Power iteration with two-sided bounds for a lattice exciton on two triangles that share a side

The bonds ⟨ij⟩ are 1–2, 1–3, 2–3, 2–4, 3–4. An electron hops with amplitude −t and a hole with −t′. They have energy U on the same site and V on bonded sites. Enclose the lowest eigenvalue E₀ for
  (a) t = 3; t′ = 1; U = −6; V = −1
  (b) t = 3; t′ = 3; U = −8; V = −2

Bounds are rounded outwards (lower ones down, upper ones up). Percentages come from the rounded numbers as printed.

(a) Let ψ depend on the particles' sites, in the order named. No off-diagonal element is positive, so by Perron–Frobenius some ground state is nonnegative and has every symmetry. Up to the site permutations (1 4) and (2 3), the amplitudes (with their weights) are ψ₁ on [1,1] (2), ψ₂ on [1,2] (4), ψ₃ on [1,4] (2), ψ₄ on [2,1] (4), ψ₅ on [2,2] (2), ψ₆ on [2,3] (2). The weight w counts the configurations that share an amplitude. H is symmetric for the squared norm Σ wψ², and ⟨H⟩ = Σ wψ(Hψ)/Σ wψ². On the amplitudes, H acts as
  (Hψ)₁ = −6ψ₁ − 2ψ₂ − 6ψ₄
  (Hψ)₂ = −ψ₁ − 2ψ₂ − ψ₃ − 3ψ₅ − 3ψ₆
  (Hψ)₃ = −2ψ₂ − 6ψ₄
  (Hψ)₄ = −3ψ₁ − 3ψ₃ − 4ψ₄ − ψ₅ − ψ₆
  (Hψ)₅ = −6ψ₂ − 2ψ₄ − 6ψ₅ − 4ψ₆
  (Hψ)₆ = −6ψ₂ − 2ψ₄ − 4ψ₅ − ψ₆

For any positive ψ, E₀ lies between the least and the greatest ratio Hψ/ψ (Collatz–Wielandt), taken entry by entry. A well-chosen constant minus H amplifies the ground state. Apply −1 − H repeatedly, removing common factors. Each row gives valid bounds, rounded outwards, with the first entry that sets each, and the best are kept:
ψ | Hψ | least ratio | greatest ratio
(1, 1, 1, 1, 1, 1) | (−14, −10, −8, −12, −18, −13) | −18.0000 (ψ₅) | −8.0000 (ψ₃)
(13, 9, 7, 11, 17, 12) | (−162, −125, −84, −133, −226, −156) | −13.8889 (ψ₂) | −12.0000 (ψ₃)
(149, 116, 77, 122, 209, 144) | (−1858, −1517, −964, −1519, −2770, −1920) | −13.3334 (ψ₆) | −12.4508 (ψ₄)
The last ψ has ⟨H⟩ = −3858120/298454 ≤ −12.9270.

Hence −13.3334 ≤ E₀ ≤ −12.9270, a gap of 5.9% of the trial energy's depth below the best unsymmetrized configuration (at −6). Numerically (uncertified) E₀ ≈ −12.9616, so the lower bound has 91% of the slack.

(b) Now
  (Hψ)₁ = −8ψ₁ − 6ψ₂ − 6ψ₄
  (Hψ)₂ = −3ψ₁ − 5ψ₂ − 3ψ₃ − 3ψ₅ − 3ψ₆
  (Hψ)₃ = −6ψ₂ − 6ψ₄
  (Hψ)₄ = −3ψ₁ − 3ψ₃ − 5ψ₄ − 3ψ₅ − 3ψ₆
  (Hψ)₅ = −6ψ₂ − 6ψ₄ − 8ψ₅ − 6ψ₆
  (Hψ)₆ = −6ψ₂ − 6ψ₄ − 6ψ₅ − 2ψ₆

Apply −3 − H repeatedly:
ψ | Hψ | least ratio | greatest ratio
(1, 1, 1, 1, 1, 1) | (−20, −17, −12, −17, −26, −20) | −26.0000 (ψ₅) | −12.0000 (ψ₃)
(17, 14, 9, 14, 23, 17) | (−304, −268, −168, −268, −454, −340) | −20.0000 (ψ₆) | −17.8823 (ψ₁)
(253, 226, 141, 226, 385, 289) | (−4736, −4334, −2712, −4334, −7526, −5600) | −19.5481 (ψ₅) | −18.7193 (ψ₁)
The last ψ has ⟨H⟩ = −20028892/1039880 ≤ −19.2607.

Hence −19.5481 ≤ E₀ ≤ −19.2607, a gap of 2.6% of the trial energy's depth below the best unsymmetrized configuration (at −8). Numerically E₀ ≈ −19.2671, so the lower bound has 98% of the slack.